A screened interlayer exciton

For layers 1 apart with screening length r₀ = 1, the attraction is modelled as v = ∫₀^∞ e^(−t) dt/√(r² + 1 + t²). In excitonic units the relative motion in the continuum plane has H = −½∇² + V, with V = −v. Enclose E, the lowest level with angular momentum m = 0.

Bounds are rounded outwards (lower ones down, upper ones up), and coefficients so as to lower each tangent and raise the parabola. Gaps and percentages come from the printed numbers.

Near 0, v ≈ 0.7546, and far out v ≈ 1/r − 1.5/r³. Since V ≥ −1/r, the Coulomb level with no nodes, n = 1/2, gives E ≥ −1²/(2·0.5²) = −2. V is convex in 1/r, so it lies above its tangent at r = 1.1, −0.3193 − 0.2653/r. Hence E ≥ −0.3193 − 0.2653²/(2·0.5²) ≥ −0.4601. V is concave in r², so it lies below the parabola −0.5526 + 0.03812r² that touches at r = 1.9. Its frequency is ω = √0.07624, so E ≤ −0.5526 + ω ≤ −0.2764.

The positive function ψ = (r + 1.3)^(1.105) exp(−0.85r) has
  Hψ/ψ = V − 0.36125 + 1.36425/(r + 1.3) − 0.0580125/(r + 1.3)².
Interval arithmetic shows that this exceeds −0.365 everywhere, so by Barta's theorem E does too.
Some values, each from the unrounded v:
r | r·v | V | tangent | parabola | Hψ/ψ
0.06 | 0.0452 | −0.754 | −4.74 | −0.552 | −0.143
0.2 | 0.149 | −0.744 | −1.65 | −0.551 | −0.222
0.5 | 0.348 | −0.696 | −0.850 | −0.543 | −0.317
0.9 | 0.545 | −0.606 | −0.614 | −0.522 | −0.359
1 | 0.583 | −0.583 | −0.585 | −0.514 | −0.362
2 | 0.802 | −0.401 | −0.452 | −0.400 | −0.354
3 | 0.888 | −0.296 | −0.408 | −0.210 | −0.343
5 | 0.951 | −0.190 | −0.372 | 0.400 | −0.336
9 | 0.983 | −0.109 | −0.349 | 2.54 | −0.339

Temple's E ≥ ⟨H⟩ − variance/(ρ − ⟨H⟩) needs a floor ρ under all but one level of m = 0. The tangent at r = 3.2, with n = 3/2, gives −0.0488 − 0.7421²/(2·1.5²) ≥ −0.1712. That is used as ρ. The trial φ = (1 + 0.77r)exp(−0.77r) has Hφ = (0.5929 − 0.2282665r)exp(−0.77r) + Vφ, so ⟨H⟩ ≈ 0.09882 − 0.44356 = −0.34474, the first term being kinetic, with variance 6.87e-4. Subtracting 6.87e-4/0.174 gives E ≥ −0.3487.

Lehmann's and Ritz's bounds from (1 + αr)exp(−αr), with a geometric sequence of α chosen afresh in each row. The moments (uncertified) are Ritz's, and the variance is that of the mixture with the highest Temple bound. Gaps are relative to the binding at the best upper bound.
functions | first α | ratio | ⟨r⟩ | ⟨v⟩ | variance | lower | upper | gap/binding | seconds, given the α
1 | 0.77 | – | 2.02 | 0.444 | 6.9e-4 | −0.3487 | −0.3447 | 0.012 | 0.1
2 | 0.88 | 2 | 1.85 | 0.461 | 1.9e-5 | −0.345994 | −0.345895 | 2.9e-4 | 0.02
3 | 0.88 | 1.5 | 1.87 | 0.459 | 6.9e-6 | −0.345964 | −0.345935 | 8.4e-5 | 0.03
5 | 0.9 | 1.2 | 1.87 | 0.459 | 3.6e-7 | −0.3459481 | −0.3459460 | 6.1e-6 | 0.04
8 | 0.6 | 1.3 | 1.88 | 0.459 | 3.1e-9 | −0.345946213 | −0.345946198 | 4.3e-8 | 0.06

So −0.345946213 ≤ E ≤ −0.345946198. Half of the variance comes from r < 1.2 with one function, and from r < 10 with 8. Relative to the binding energy, the earlier lower bounds fall short of the best upper one by 478% (Coulomb), 33% (tangent) and 5.5% (Barta).

Varying r₀:
r₀ | tangent | parabola | lower | upper
0.35 | −0.555 | −0.319 | −0.41028 | −0.41027
0.7 | −0.4995 | −0.296 | −0.37402 | −0.37401
1 | −0.4601 | −0.2764 | −0.34595 | −0.34594
1.4 | −0.4131 | −0.2531 | −0.31448 | −0.31447
2.8 | −0.3108 | −0.1971 | −0.24148 | −0.24147